Ground-state bootstrap of a double well coupled to two harmonic modes

On the whole of ℝ³, with ħ = 1, H = ½(p_x² + p_y² + p_z²) + V and
  V = 0.25(x² − 1)² + 0.25(y − x/2)² + 3z² + 3x²z².
Bound the ground energy E₀ on both sides.

Bounds, including derived ones, are rounded outwards (lower ones down, upper ones up). Widths and growth factors come from the printed numbers, and keep two significant digits.

Expanded, V = 0.25x⁴ + 3x²z² − 0.4375x² − 0.25xy + 0.25y² + 3z² + 0.25. The ground state is invariant under z → −z and (x, y) → (−x, −y). The partial derivatives of V are
  V_x = x³ + 6xz² − 0.875x − 0.25y
  V_y = −0.25x + 0.5y
  V_z = 6x²z + 6z
Stationarity, ⟨[H, O]⟩ = 0, gives
  O = xp_x: ⟨p_x²⟩ = ⟨x⁴⟩ + 6⟨x²z²⟩ − 0.875⟨x²⟩ − 0.25⟨xy⟩
  O = yp_y: ⟨p_y²⟩ = −0.25⟨xy⟩ + 0.5⟨y²⟩
  O = zp_z: ⟨p_z²⟩ = 6⟨x²z²⟩ + 6⟨z²⟩
  O = xp_y − yp_x: −⟨x³y⟩ − 6⟨xyz²⟩ − 0.25⟨x²⟩ + 1.375⟨xy⟩ + 0.25⟨y²⟩ = 0
So E₀ = ⟨ε⟩, with ε = 0.75x⁴ + 9x²z² − 0.875x² − 0.5xy + 0.5y² + 6z² + 0.25.

Every state has ⟨O†O⟩ ≥ 0, and the ground state also has ⟨O†[H, O]⟩ ≥ 0, as O cannot lower its energy. For O = ∂_x + W, with a polynomial W, these are ⟨P⟩ ≥ 0 and ⟨N⟩ ≥ 0, where
  P = xV_x + W² − W_x, N = ½V_xx − 2WV_x + 0.5|∇W|², and likewise in the other variables.

From below:
  O = ∂_x + 0.5x − 0.2y: P₁ = x⁴ + 6x²z² − 0.625x² − 0.45xy + 0.04y² − 0.5
  O = ∂_y − 0.2x + 0.6y: P₂ = 0.04x² − 0.49xy + 0.86y² − 0.6
  O = ∂_z + 2.3z: P₃ = 6x²z² + 11.29z² − 2.3
  ε − 0.5P₁ − 0.5P₂ − 0.5P₃ = 0.25x⁴ + 3x²z² − 0.5825x² − 0.03xy + 0.05y² + 0.355z² + 1.95
This equals 1.58 + 0.355z² + 3x²z² + Σ vᵀGv, where the positive pivots of G's Gaussian elimination show that it is a sum of squares:
  v = (x², 1), G = [0.25, −0.29475; −0.29475, 0.37], pivots ≈ 0.25, 0.022
  v = (y, x), G = [0.05, −0.015; −0.015, 0.007], pivots ≈ 0.050, 0.0025
Hence E₀ ≥ 1.58.

From above:
  O = ∂_x + 2.5x: N₄ = −5x⁴ − 30x²z² + 5.875x² + 1.25xy + 3z² + 2.6875
  O = ∂_y + 0.7y: N₅ = 0.35xy − 0.7y² + 0.495
  O = ∂_z + 4z: N₆ = −48x²z² + 3x² − 48z² + 11
  −ε − 0.19N₄ − 0.73N₅ − 0.14N₆ = 0.2x⁴ + 3.42x²z² − 0.66125x² + 0.007xy + 0.011y² + 0.15z² − 2.661975
This equals −3.24 + 0.15z² + 3.42x²z² + Σ vᵀGv:
  v = (x², 1), G = [0.2, −0.332125; −0.332125, 0.578025], pivots ≈ 0.20, 0.026
  v = (y, x), G = [0.011, 0.0035; 0.0035, 0.003], pivots ≈ 0.011, 0.0019
Hence E₀ ≤ 3.24.

Give weight 1 to x and z and weight 2 to y and each momentum. Both conditions, for all O up to a total weight, and stationarity, for products of two such O, form a semidefinite program in the moments. Its least and greatest ⟨H⟩ bound E₀, and its duals are checked exactly. The width between the bounds is relative to the zero-point energy, E₀ − min V ≈ 2.27.

constraints | free moments | lower | upper | width | seconds
⟨V⟩ with position moments only | 7 | 0 | none | — | 0.07
weight 2, without ⟨O†[H, O]⟩ ≥ 0 | 7 | 1.71 | none | — | 0.08
weight 2 (10 operators) | 7 | 1.71 | 3.14 | 0.63 | 0.1
weight 3 (22 operators) | 21 | 2.2691 | 2.321 | 0.023 | 0.2
weight 4 (49 operators) | 39 | 2.2735600 | 2.27372 | 7.0×10⁻⁵ | 0.8
weight 5 (91 operators) | 84 | 2.27356763 | 2.27356784 | 9.3×10⁻⁸ | 5

Trial states give E₀ ≤ 2.303 (Hartree product) and E₀ ≤ 2.27356769 (24 oscillator states a variable). The bootstrap's upper bound passes the first at weight 4.

With constraints left out at weight 4, each bound's distance from the opposite end of the best interval, [2.27356763, 2.27356769], grows by the factor in brackets:

restriction | lower | upper
momenta appear in no product | 2.2639 (×1300) | 2.65 (×2500)
no product of two momenta | 2.27331 (×34) | 2.27441 (×5.5)
⟨O†[H, O]⟩ ≥ 0 only to weight 3, stationarity kept | 2.2691 (×580) | 2.321 (×310)
no O of weight 4 acts on y | 2.273515 (×6.9) | 2.27430 (×4.8)
no O of weight 4 acts on z | 2.27287 (×91) | 2.292 (×120)

The same constraints bound other means. The further columns are uncertified.

mean of | certified at weight 4 | a loose optimum at weight 2, without ⟨O†[H, O]⟩ ≥ 0 | Hartree product state
x² | [0.46333, 0.46407] | 1.167 | 0.44
y² | [0.73990, 0.74001] | 0.86 | 0.71
z² | [0.17387, 0.17399] | 0.20 | 0.17
xy | [0.09314, 0.09340] | 0.37 | 0 within 10⁻⁴
y²z² | [0.12809, 0.12816] | not fixed | 0.12
x²z² | [0.06913, 0.06930] | 0 within 10⁻⁴ | 0.074
x⁴ | [0.58548, 0.58642] | 1.362 | 0.52
p_x² | [0.57215, 0.57235] | 0.25 | 0.58

The loose optimum has ⟨x⁴⟩/⟨x²⟩² = 1.00, as if |x| took a single value, while the true ratio is in [2.718, 2.732]. O = 0.34x + y − 0.02x³ − 0.03xz² has zero mean, ⟨O[H, O]⟩ ≤ 0.548 and ⟨O²⟩ ≥ 0.8425, so E₁ − E₀ ≤ 0.651 (diagonalization gives 0.650). The harmonic approximation min V + ½Σω, with min V ≈ 0 and ω ≈ 0.68, 1.47, 3.46, gives 2.805, which is provably too high.